Barta's bound for the Heisenberg model on a 12-site fragment of the simple cubic lattice

For 12 spins 1/2, H = Σ Sᵢ·Sⱼ over 17 bonds: 1–3, 1–5, 2–3, 2–6, 3–7, 4–5, 4–6, 5–7, 6–7, 6–8, 6–10, 7–9, 7–11, 8–9, 8–12, 10–11, 10–12. Bound the lowest energy E with total Sᶻ = 0, and the step from E to the lowest energy with Sᶻ = 1.

Bounds are rounded outwards (lower ones down, upper ones up) unless marked “about”. Errors and the step's range come from the printed bounds.

Rotating the sublattice {1,2,4,7,8,10} by π about z (Marshall) makes every exchange element −1/2, so E ≥ min Hψ/ψ for any ψ > 0 on the 924 configurations with 6 spins down. By Lieb–Mattis the ground state has spin (6 − 6)/2 = 0, so E is its energy. If a counts antiparallel bonds, ψ = 1 has Hψ/ψ = 4.25 − a. As a is at most 17 and averages 17×2×6×6/(12×11) = 102/11, −12.75 ≤ E ≤ −5.022.

Take ψ = tᵃ with t = 1.26. Exchanging an antiparallel bond's spins adds −½t^(the change in a) to the diagonal energy. The worst configuration at each a:
a | configurations | down spins of the worst | Hψ/ψ
17 | 2 | {1,2,4,7,8,10} | −4.25 − ½(8t⁻³ + 4t⁻⁵ + 4t⁻⁶ + t⁻⁸) ≥ −7.458
14 | 16 | {1,3,4,7,8,10} | −2.75 − ½(t³ + t⁻¹ + 8t⁻³ + 4t⁻⁴) ≥ −6.941
13 | 26 | {2,3,5,7,8,10} | −2.25 − ½(2t + 4t⁻¹ + t⁻² + 4t⁻³ + 2t⁻⁴) ≥ −6.809
12 | 54 | {3,5,6,7,8,10} | −1.75 − ½(4t + 8t⁻¹) ≥ −7.445
11 | 128 | {1,3,6,7,8,10} | −1.25 − ½(t³ + 3t + 1 + 6t⁻¹) ≥ −7.022
10 | 176 | {1,3,4,6,8,10} | −0.75 − ½(t⁴ + t² + 5t + 3t⁻¹) ≥ −7.145
9 | 190 | {1,2,4,6,8,10} | −0.25 − ½(t⁸ + 4t + 4t⁻¹) ≥ −7.534
8 | 178 | {1,2,4,6,8,9} | 0.25 − ½(2t⁴ + 2t³ + 2t + 2t⁻¹) ≥ −6.325
7 | 112 | {2,4,6,8,9,10} | 0.75 − ½(t⁶ + 3t³ + 2t + t⁻¹) ≥ −5.909
6 | 28 | {2,3,6,7,8,9} | 1.25 − ½(2t⁴ + 4t³) ≥ −5.272
5 | 14 | {1,3,5,7,9,11} | 1.75 − ½(t⁸ + 4t³) ≥ −5.428
So E ≥ −7.534. Raising t worsens the row a = 9, and lowering it a = 17. Numerically, those values of a hold 4.9% and 22% of the true state's weight.

For comparison, H is the sum of the stars of 2, 3 and 5 bonds around {1,2,4,7,8,10}, with the minima −(2 + 2)/4, −(3 + 2)/4 and −(5 + 2)/4, so E ≥ −3×1 − 2×1.25 − 1.75 = −7.25.

The eigenvector certifies −6.48973 ≤ E ≤ −6.48972. Barta's and Rayleigh's bounds, each optimized, with parameters counted after symmetry and errors relative to that upper end:
  tᵃ (1 parameter): −7.483 (15%) and −6.252 (3.7%)
  a factor per bond (5 parameters): −6.905 (6.4%) and −6.392 (1.5%)
  + pairs at distance 2 (12 parameters): −6.759 (4.1%) and −6.447 (0.66%)
  + all pairs (15 parameters): −6.697 (3.2%) and −6.456 (0.52%)
Rayleigh's best t is about 1.383, and at its unrounded value Barta's bound is about −11.2.

With 5 spins down, such functions give [−6.482, −6.12]. So by them alone the singlet–triplet gap lies between −6.482 + 6.456 = −0.026 and −6.12 + 6.697 = 0.577, which doesn't even show its sign. That sector's eigenvector certifies [−6.14904, −6.14903], and the two eigenvectors narrow the difference to [0.34068, 0.3407].